Casimir bounds for Fe₁₀ as a 10-site fragment of the body-centred cubic lattice

All 10 sites are Fe³⁺ (s = 5/2). H = Σ J Sᵢ·Sⱼ over 16 bonds (model values, cm⁻¹):
J = 30 on 1–6, 1–7, 2–6, 2–8, 3–6, 3–7, 3–8, 3–9, 4–7, 4–9, 5–8, 5–9, 6–10, 7–10, 8–10, 9–10
Bound E₀, the lowest of its 6.0×10⁷ energies, by splitting H into solvable pieces.

Bounds, including those in the coupled state's steps, are rounded outwards (lower ones down, upper ones up). Gaps, the slack and its shares come from the printed numbers.

If H is a sum of pieces, E₀ is at least the sum of their lowest eigenvalues. S(A) sums the spins on the sites A, so S(A)² = Σ s(s+1) + 2Σ Sᵢ·Sⱼ. Two such spins of sizes a and b, coupled to c (written a ⊗ b → c), have S(A)·S(B) = [c(c+1) − a(a+1) − b(b+1)]/2. Images are under the 16 symmetries generated by (1 2)(4 5)(7 8), (2 4)(6 7)(8 9) and (3 10).

Minimizing each bond, E₀ ≥ −16×30×(5/2)×(5/2 + 1) = −4200. That would need S₃·S(6,7,8,9) = −4×8.75 = −35, below its minimum −27.5.

A star is a site with some of its neighbours. A linear program shares the couplings among stars:
  30 S₆·S(1,2,3,10) ≥ −30×(5/2)×(10 + 1) = −825; likewise S₇·S(1,3,4,10), S₈·S(2,3,5,10) and S₉·S(3,4,5,10)
So E₀ ≥ −4×825 = −3300. Bicliques such as S(3,10)·S(6,7,8,9) gain nothing.

Any state's mean energy bounds E₀ from above. A collinear state with 6, 7, 8, 9 down satisfies every bond and gives −16×187.5 = −3000. In a coupled state Sᵢ acts as gᵢS(A) (projection theorem), with g = 1 at first. Joining A to B adds the energy K times the product S(A)·S(B), where K = Σ J gᵢgⱼ over the bonds between them:
  Align S(1,3,4,10) to 10: g = 1/4.
  Align S(6,8) to 5: g = 1/2.
  S(1,3,4,10) with S₇, 10 ⊗ 5/2 → 15/2: product (63.75 − 110 − 8.75)/2 = −27.5, K = 4×30×(1/4) = 30, energy −825; g scales by (110 − 27.5)/63.75 = 22/17 and −5/17.
  S(1,3,4,7,10) with S₅, 15/2 ⊗ 5/2 → 10: product (110 − 63.75 − 8.75)/2 = 18.75, K = 0, energy 0; g scales by (63.75 + 18.75)/110 = 3/4 and 1/4.
  S(1,3,4,5,7,10) with S₉, 10 ⊗ 5/2 → 15/2: product (63.75 − 110 − 8.75)/2 = −27.5, K = 3×30×(33/136) + 30×(1/4) = 1995/68, energy < −806.8; g scales by (110 − 27.5)/63.75 = 22/17 and −5/17.
  S(1,3,4,5,7,9,10) with S₂, 15/2 ⊗ 5/2 → 10: product (110 − 63.75 − 8.75)/2 = 18.75, K = 0, energy 0; g scales by (63.75 + 18.75)/110 = 3/4 and 1/4.
  S(1…5,7,9,10) with S(6,8), 10 ⊗ 5 → 5: product (30 − 110 − 30)/2 = −55, K = 5×30×(1089/4624)×(1/2) + 2×30×(1/4)×(1/2) + 30×(33/136)×(1/2) > 28.802, energy < −1584.1.
So E₀ ≤ −825 − 806.8 − 1584.1 = −3215.9, with S = 5.

method | certified E₀ | relative gap to −3262.6
16 bonds | ≥ −4200.0 | 29%
+ 70 stars | ≥ −3300.0 | 1.1%
+ 23 bicliques | ≥ −3300.0 | 1.1%
+ mixtures of S(A)², S(B)², S(A)·S(B) (0.2 s) | ≥ −3300.0 | 1.1%
SDP, ⟨O†O⟩ ≥ 0 for O linear in the spins (9 moments, <0.1 s) | ≥ −4200.1 | 29%
SDP, O quadratic (131 moments, 0.2 s) | ≥ −3264.4 | 0.055%
collinear | ≤ −3000.0 | 8.0%
coupled | ≤ −3215.9 | 1.4%
matrix-product state (80 multiplets kept, S = 5, 4 s) | ≤ −3262.6 | 0

Uncertified ⟨Sᵢ·Sⱼ⟩, averaged over images, in the matrix-product state (coupled state in brackets): −6.91 (−6.77) on 1–6, −6.68 (−6.63) on 3–6. The last split's slack, −3262.6 + 3300 = 37.4, divides among its pieces by how far their means in that state (from unrounded correlations) exceed their minima:
piece | mean | minimum | share with images
30 S₆·S(1,2,3,10) | −815.65 | −825 | 100%